Uncertainty principles compared for a quadratic potential with a 1/r⁴ core in three dimensions

(a) A particle in three dimensions has H = −∇² + V with V = r²/2 + 2/r⁴ (ħ²/2m = 1). E₀ is its lowest energy. Find which inequalities for the kinetic energy T bound E₀, and how well.
(b) As in (a), with V = r² + 2/r⁴.
(c) As in (a), with V = 2r² + 2/r⁴.

Bounds are rounded outwards (lower ones down, upper ones up). Gaps and percentages come from the rounded numbers as printed.

(a) The ground state has no node, so work among radial states. Here ∇²ψ = ψ″ + 2ψ′/r, with weight r².

The radial field r^q has divergence (q + 2)r^(q − 1), so Cauchy–Schwarz gives 4T⟨r^(2q)⟩ ≥ (q + 2)²⟨r^(q − 1)⟩². The power means ⟨r^k⟩^(1/k) grow with k.

Hardy, q = −1. T ≥ (1/4)⟨1/r²⟩, so H ≥ U = r²/2 + 1/(4r²) + 2/r⁴, and
  r⁴(U − 8/5) = r⁶/2 − 8r⁴/5 + r²/4 + 2 = (r² − 2)²(r²/2 + 11/32) + (9/160)(r² − 10/3)² ≥ 0
gives E₀ ≥ 8/5 = 1.6.

Coulomb, q = 0. With s = 1/⟨1/r⟩, T ≥ 1/s², while ⟨r²⟩ ≥ s² and ⟨1/r⁴⟩ ≥ 1/s⁴. So ⟨H⟩ ≥ F = s²/2 + 1/s² + 2/s⁴, and
  s⁴(F − 157/80) = s⁶/2 − 157s⁴/80 + s² + 2 = (s² − 7/3)²(s²/2 + 1/3) + (3/80)(s² − 20/9)² ≥ 0
gives E₀ ≥ 157/80 > 1.962.

Heisenberg, q = 1. With s = √⟨r²⟩, T ≥ 9/(4s²), while ⟨r²⟩ = s² and ⟨1/r⁴⟩ ≥ 1/s⁴. So ⟨H⟩ ≥ F = s²/2 + 9/(4s²) + 2/s⁴, and
  s⁴(F − 49/20) = s⁶/2 − 49s⁴/20 + 9s²/4 + 2 = (1/2)s²(s² − 8/3)² + (13/60)(s² − 235/78)² + 187/5616 ≥ 0
gives E₀ ≥ 49/20 = 2.45.

Upper bound. The mean energy of any trial state is at least E₀. Take ψ = φ = r⁴ e^(−3r), so that ψ′/φ = 4/r − 3. Averaging over the normalized φ², ⟨rⁿ⁺¹⟩/⟨rⁿ⟩ = (n + 11)/6, so ⟨1/r⁴⟩ = 9/35, ⟨1/r²⟩ = 2/5, ⟨1/r⟩ = 3/5 and ⟨r²⟩ = 11/3. Then
  kinetic = ⟨9 − 24/r + 16/r²⟩ = 9 − 72/5 + 32/5 = 1
  potential = ⟨r²/2 + 2/r⁴⟩ = 11/6 + 18/35 = 493/210
and E₀ ≤ 1 + 493/210 = 703/210 < 3.348.

So 2.450 ≤ E₀ ≤ 3.348, a gap of 49% of the zero-point energy (1.83). Numerically (uncertified) E₀ ≈ 3.3328. On the same scale the lower bounds 1.600, 1.962 and 2.450 miss it by 95%, 75% and 48%, and the upper by 0.83%.

(b) Hardy, q = −1. T ≥ (1/4)⟨1/r²⟩, so H ≥ U = r² + 1/(4r²) + 2/r⁴, and
  r⁴(U − 5/2) = r⁶ − 5r⁴/2 + r²/4 + 2 = r²(r² − 3/2)² + (1/2)(r² − 2)² ≥ 0
gives E₀ ≥ 5/2 = 2.5.

Coulomb, q = 0. With s = 1/⟨1/r⟩, T ≥ 1/s², while ⟨r²⟩ ≥ s² and ⟨1/r⁴⟩ ≥ 1/s⁴. So ⟨H⟩ ≥ F = s² + 1/s² + 2/s⁴, and
  s⁴(F − 89/30) = s⁶ − 89s⁴/30 + s² + 2 = (s² − 9/5)²(s² + 46/75) + (1/50)(s² − 4/5)² ≥ 0
gives E₀ ≥ 89/30 > 2.96.

Heisenberg, q = 1. With s = √⟨r²⟩, T ≥ 9/(4s²), while ⟨r²⟩ = s² and ⟨1/r⁴⟩ ≥ 1/s⁴. So ⟨H⟩ ≥ F = s² + 9/(4s²) + 2/s⁴, and
  s⁴(F − 18/5) = s⁶ − 18s⁴/5 + 9s²/4 + 2 = s²(s² − 2)² + (2/5)(s² − 35/16)² + 11/128 ≥ 0
gives E₀ ≥ 18/5 = 3.6.

Upper bound. Take ψ = φ = r⁵ e^(−4r), so that ψ′/φ = 5/r − 4. Averaging over the normalized φ², ⟨rⁿ⁺¹⟩/⟨rⁿ⟩ = (n + 13)/8, so ⟨1/r⁴⟩ = 512/1485, ⟨1/r²⟩ = 16/33, ⟨1/r⟩ = 2/3 and ⟨r²⟩ = 91/32. Then
  kinetic = ⟨16 − 40/r + 25/r²⟩ = 16 − 80/3 + 400/33 = 16/11
  potential = ⟨r² + 2/r⁴⟩ = 91/32 + 1024/1485 = 167903/47520
and E₀ ≤ 16/11 + 167903/47520 < 4.99.

So 3.60 ≤ E₀ ≤ 4.99, a gap of 54% of the zero-point energy (2.58). Numerically (uncertified) E₀ ≈ 4.961. On the same scale the lower bounds 2.50, 2.96 and 3.60 miss it by 95%, 78% and 53%, and the upper by 1.1%.

(c) Hardy, q = −1. T ≥ (1/4)⟨1/r²⟩, so H ≥ U = 2r² + 1/(4r²) + 2/r⁴, and
  r⁴(U − 119/30) = 2r⁶ − 119r⁴/30 + r²/4 + 2 = (r² − 5/4)²(2r² + 1/80) + (49/48)(r² − 39/28)² ≥ 0
gives E₀ ≥ 119/30 > 3.96.

Coulomb, q = 0. With s = 1/⟨1/r⟩, T ≥ 1/s², while ⟨r²⟩ ≥ s² and ⟨1/r⁴⟩ ≥ 1/s⁴. So ⟨H⟩ ≥ F = 2s² + 1/s² + 2/s⁴, and
  s⁴(F − 68/15) = 2s⁶ − 68s⁴/15 + s² + 2 = (s² − 7/5)²(2s² + 13/20) + (5/12)(s² − 33/25)² ≥ 0
gives E₀ ≥ 68/15 > 4.53.

Heisenberg, q = 1. With s = √⟨r²⟩, T ≥ 9/(4s²), while ⟨r²⟩ = s² and ⟨1/r⁴⟩ ≥ 1/s⁴. So ⟨H⟩ ≥ F = 2s² + 9/(4s²) + 2/s⁴, and
  s⁴(F − 43/8) = 2s⁶ − 43s⁴/8 + 9s²/4 + 2 = (s² − 31/20)²(2s² + 33/40) + s²/400 + 287/16000 ≥ 0
gives E₀ ≥ 43/8 > 5.37.

Upper bound. Take ψ = φ = r^(11/2) e^(−5r), so that ψ′/φ = 11/(2r) − 5. Averaging over the normalized φ², ⟨rⁿ⁺¹⟩/⟨rⁿ⟩ = (n + 14)/10, so ⟨1/r⁴⟩ = 250/429, ⟨1/r²⟩ = 25/39, ⟨1/r⟩ = 10/13 and ⟨r²⟩ = 21/10. Then
  kinetic = ⟨25 − 55/r + 121/(4r²)⟩ = 25 − 550/13 + 3025/156 = 25/12
  potential = ⟨2r² + 2/r⁴⟩ = 21/5 + 500/429 = 11509/2145
and E₀ ≤ 25/12 + 11509/2145 = 63911/8580 < 7.45.

So 5.37 ≤ E₀ ≤ 7.45, a gap of 57% of the zero-point energy (3.63). Numerically (uncertified) E₀ ≈ 7.413. On the same scale the lower bounds 3.96, 4.53 and 5.37 miss it by 95%, 79% and 56%, and the upper by 1.0%.